Weighted cluster bounds for the Hubbard model on a chain with triangles, hexagons and four sites per cell at n = 1

Spin-½ electrons move on an infinite one-dimensional lattice with sites A, B, C and D in each cell. Each cell's bonds, with the far end's cell offset in brackets, are of four types:
  α: A–B
  β: B–C, B–D
  γ: C–D
  δ: A–C(1), D–A(1)
Each site has three bonds.

  H = −Σ_bonds t T_ij + Σ_sites U d_i,

with T_ij = Σ_σ (c†_iσ c_jσ + h.c.), n_i = n_i↑ + n_i↓ and d_i = n_i↑ n_i↓. Here t = 1 and U = 1. There is n = 1 electron per site, and e is the ground-state energy per site. How well do clusters of 2 to 8 sites, and stars, bound e from below?

Bounds are rounded outwards (lower ones down, upper ones up), and levels are rounded down unless marked “about”; a tiny safety margin can shift even round values. Unless stated otherwise, gaps and percentages come from the printed numbers.

Single bonds. Sharing each site's terms equally among its bonds writes H as a sum of two-site operators h.
  α, 1 per cell (1 = A, 2 = B): h = −T_12 + (1/3)(d_1 + d_2). With N = 0 to 4 electrons the lowest levels are 0, −1, 1/6 − (1/6)√145 ≥ −1.8403, −2/3 and 2/3.
  β, 2 per cell (1 = B, 2 = C): the same h as α.
  γ, 1 per cell (1 = C, 2 = D): the same h as α.
  δ, 2 per cell (1 = A, 2 = C): the same h as α.
The minima add, so e ≥ [−1.8403 + 2 × (−1.8403) − 1.8403 + 2 × (−1.8403)]/4 ≥ −2.7605.

Stars. Give each site its own terms, with μ = 0.5, and half of each of its bonds. Its neighbours then enter through a single orbital 2, with hopping ½√(Σt²).
  A: Σt² = 3 × 1², so h = −√0.75 T_12 + d_1 − 0.5 n_1, with lowest levels 0, −0.25 − 0.25√13 ≥ −1.1514, −2, −0.25 − 0.25√13 ≥ −1.1514 and 0 for N = 0 to 4.
  B: Σt² = 3 × 1², so h = −√0.75 T_12 + d_1 − 0.5 n_1, with lowest levels 0, −0.25 − 0.25√13 ≥ −1.1514, −2, −0.25 − 0.25√13 ≥ −1.1514 and 0 for N = 0 to 4.
  C and D: Σt² = 3 × 1², so h = −√0.75 T_12 + d_1 − 0.5 n_1, with lowest levels 0, −0.25 − 0.25√13 ≥ −1.1514, −2, −0.25 − 0.25√13 ≥ −1.1514 and 0 for N = 0 to 4.
So e ≥ [−2.0000 − 2.0000 + 2 × (−2.0000) + 0.5 × 4]/4 = −1.5000.

Upper bounds come from trial states. Uncorrelated sites, filled at random so as to minimize just the on-site terms, have energy 0. A Hartree–Fock state with no appreciable local spins and about equal densities on equivalent sites gives e ≤ −1.2495. Matrix-product states of bond dimension 16, 40 and 100 give e ≤ −1.2195, −1.2530 and −1.2609. A gap is the distance from a lower bound to −1.2609, relative to the energy 1.2609 gained over the uncorrelated sites.

Anderson's clusters. Averaging a ground state over the lattice's symmetries keeps its energy and gives equivalent terms equal means. The equivalent sites are C ~ D. So if a cluster operator h has the same total coefficient, for each type of term, as one cell of H − μ Σ n_i, then 4e − 4μ = ⟨h⟩, which is at least the lowest level λ of h over all sectors of particle number and Sᶻ. Each bound has its own best μ, and a cluster's means refer to a mixture of the lowest states of h with the right density. Several clusters (I, II, …) may share h, and then their λ add. In equal sharing, each of them counts once for every symmetric copy that it has per cell. The table gives the lower bound on e when each total is shared equally, and when the shares are optimized. Sites are named by position, so B1 is site B of cell 1.
row | sites | shape | bonds | largest sector | equal weights | optimized | gap | seconds
(a) | B0 C0 D0; A0 B0 C1; A0 B0 C0 | triangle; path; path | 2β 1γ; 1α 1δ; 1α 1β | 9 | −2.0493 | −1.6681 | 32% | 0.2
(b) | A0 B1 C1 D1; A0 B0 D0 C1; D0 A1 B1 C2 | triangle, one dangling site; path; star | 2β 1γ 1δ; 1α 1β 1δ; 1α 2δ | 36 | −1.7161 | −1.4211 | 13% | 0.6
(c) | A0 B1 C1 D1; D0 A1 B1 C2; A0 B0 C0 D0 | triangle, one dangling site; star; triangle, one dangling site | 2β 1γ 1δ; 1α 2δ; 1α 2β 1γ | 36 | −1.6529 | −1.4192 | 13% | 0.6
(d) | A0 B0 C0 D0 A1; D0 A1 B1 C1 C2 | triangle, two dangling sites; tree | 1α 2β 1γ 1δ; 1α 1β 2δ | 100 | −1.6373 | −1.4159 | 12% | 0.8
(e) | A0 B0 C0 D0 A1 C1; D0 A1 B1 C1 D1 C2 | triangle, three dangling sites; triangle, three dangling sites | 1α 2β 1γ 2δ; 1α 2β 1γ 2δ | 400 | −1.5725 | −1.3845 | 9.8% | 3
(f) | A0 D0 A1 B1 C1 D1 C2 | triangle, four dangling sites | 1α 2β 1γ 3δ | 1225 | −1.4702 | −1.3783 | 9.3% | 2
(g) | A0 D0 A1 B1 C1 D1 A2 C2 | triangle, five dangling sites | 1α 2β 1γ 4δ | 4900 | −1.4131 | −1.3658 | 8.3% | 5
Optimized, (e) with 6 sites beats every equal-weight row.

Number the sites as listed, from 1. Row (a) has bonds β 12 13, γ 23 in I, α 12, δ 13 in II and α 12, β 23 in III. Its optimized weights, at μ = 1.32, round to
  h on I = −2(T_12 + T_13)/2 − T_23 + 1.05 d_1 + 1.16(d_2 + d_3)/2 − 1.32 n_1 − 2.37(n_2 + n_3)/2.
  h on II = −T_12 − 2 T_13 + d_1 − 0.05 d_2 + 0.84 d_3 − 1.32 n_1 − 0.27 n_3.
  h on III = 0, so it is unused.
With 0, 1, 2, … electrons the lowest levels are about 0.00, −3.23, −6.235, −6.234, −6.191, −5.80, −5.17 on I; 0.00, −3.07, −5.714, −5.718, −5.723, −3.74, −1.39 on II; 0.000, 0.000, 0.000, 0.000, 0.000, 0.000, 0.000 on III. The proved minima give e ≥ [−6.2346 − 5.7232 − 0.0001 + 1.32 × 4]/4 ≥ −1.6695. A separate certificate, not shown, has less rounded coefficients, and its own minima over all particle numbers give −1.6681.

Row (d) has bonds α 12, β 23 24, γ 34, δ 45 in I and α 23, β 34, δ 12 25 in II. Its optimized weights, at μ = 1.2, round to
  h on I = −0.12 T_12 − 0.93 T_23 − 1.07 T_24 − T_34 − 0.21 T_45 − 0.01 d_1 − 0.01 d_5 + d_2 + 0.72 d_3 + 1.28 d_4 + 0.03 n_1 + 0.06 n_5 − 1.2 n_2 − 1.09 n_3 − 1.31 n_4.
  h on II = −0.88 T_23 − 1.79(T_12 + T_25)/2 + 1.02 d_2 − 1.29 n_2.
The levels are about 0.00, −3.21, −6.12, −6.19, −6.229, −6.251, −6.255, −6.09, −5.69, −5.05, −4.04 on I; 0.00, −2.32, −4.211, −4.211, −4.211, −4.211, −4.211, −4.211, −4.211, −2.97, −1.56 on II. The proved minima give e ≥ [−6.2552 − 4.2113 + 1.2 × 4]/4 ≥ −1.4167. A separate certificate with less rounded coefficients gives −1.4159.

Row (g) has bonds α 34, β 45 46, γ 56, δ 15 23 38 67. In its certificate, at μ = 1.03, h is the sum over rows of the coefficient times the average of the operators.
operators | equal share | mean at equal shares (uncertified) | optimized coefficient, rounded
T_ij on δ bonds, total −2:
  T_15, T_67 | 1/2 | 1.23 | −0.56
  T_23, T_38 | 1/2 | 1.07 | −1.44
d_i on A, total 1:
  d_1, d_7 | 2/3 | 0.38 | −0.08
  d_3 | 1/3 | 0.25 | 1.08
d_i on C and D, total 2:
  d_2, d_8 | 1/2 | 0.13 | 0
  d_5, d_6 | 1/2 | 0.17 | 2
n_i on A, total −1.03:
  n_1, n_7 | 2/3 | 1.30 | 0.14
  n_3 | 1/3 | 1.03 | −1.17
n_i on C and D, total −2.06:
  n_2, n_8 | 1/2 | 1.00 | 0
  n_5, n_6 | 1/2 | 0.86 | −2.06
The terms that leave no choice add −T_34 − 2(T_45 + T_46)/2 − T_56 + d_4 − 1.03 n_4.
The levels are about 0.00, −3.26, −6.27, −7.99, −9.38, −9.49, −9.584, −9.584, −9.584, −9.583, −9.583, −9.28, −8.93, −8.28, −7.28, −5.88, −4.24. The proved minimum gives e ≥ [−9.5840 + 1.03 × 4]/4 = −1.3660. A separate certificate with less rounded coefficients gives −1.3658. Equal weights let ⟨n_1⟩ exceed ⟨n_3⟩ by 0.27, and the optimum brings both to about 1.20.

Reweighting (g) gains 0.0473, or 31% of its gap at equal weights. By the unrounded bounds of separate runs, reweighting only n_i gives 24% of that gain, only d_i gives 7% and only T_ij gives 6%. Reweighting all but n_i gives 16%, all but d_i gives 60% and all but T_ij gives 75%.

The gap 0.1049 of (g) splits among the terms of H by the difference of their uncertified means:
term | coefficient per site | mean in the bound | in the best trial state | part of the gap
T_ij on α bonds | −0.25 | 0.988 | 0.980 | 0.002
T_ij on β bonds | −0.5 | 1.031 | 1.089 | −0.029
T_ij on γ bonds | −0.25 | 1.016 | 0.756 | 0.065
T_ij on δ bonds | −0.5 | 1.148 | 1.019 | 0.065
d_i on A | 0.25 | 0.339 | 0.326 | −0.003
d_i on B | 0.25 | 0.169 | 0.156 | −0.003
d_i on C and D | 0.5 | 0.196 | 0.212 | 0.008

Result: −1.3658 ≤ e ≤ −1.2609, a gap of 8.3%. The lower bound comes from the separate certificate for row (g).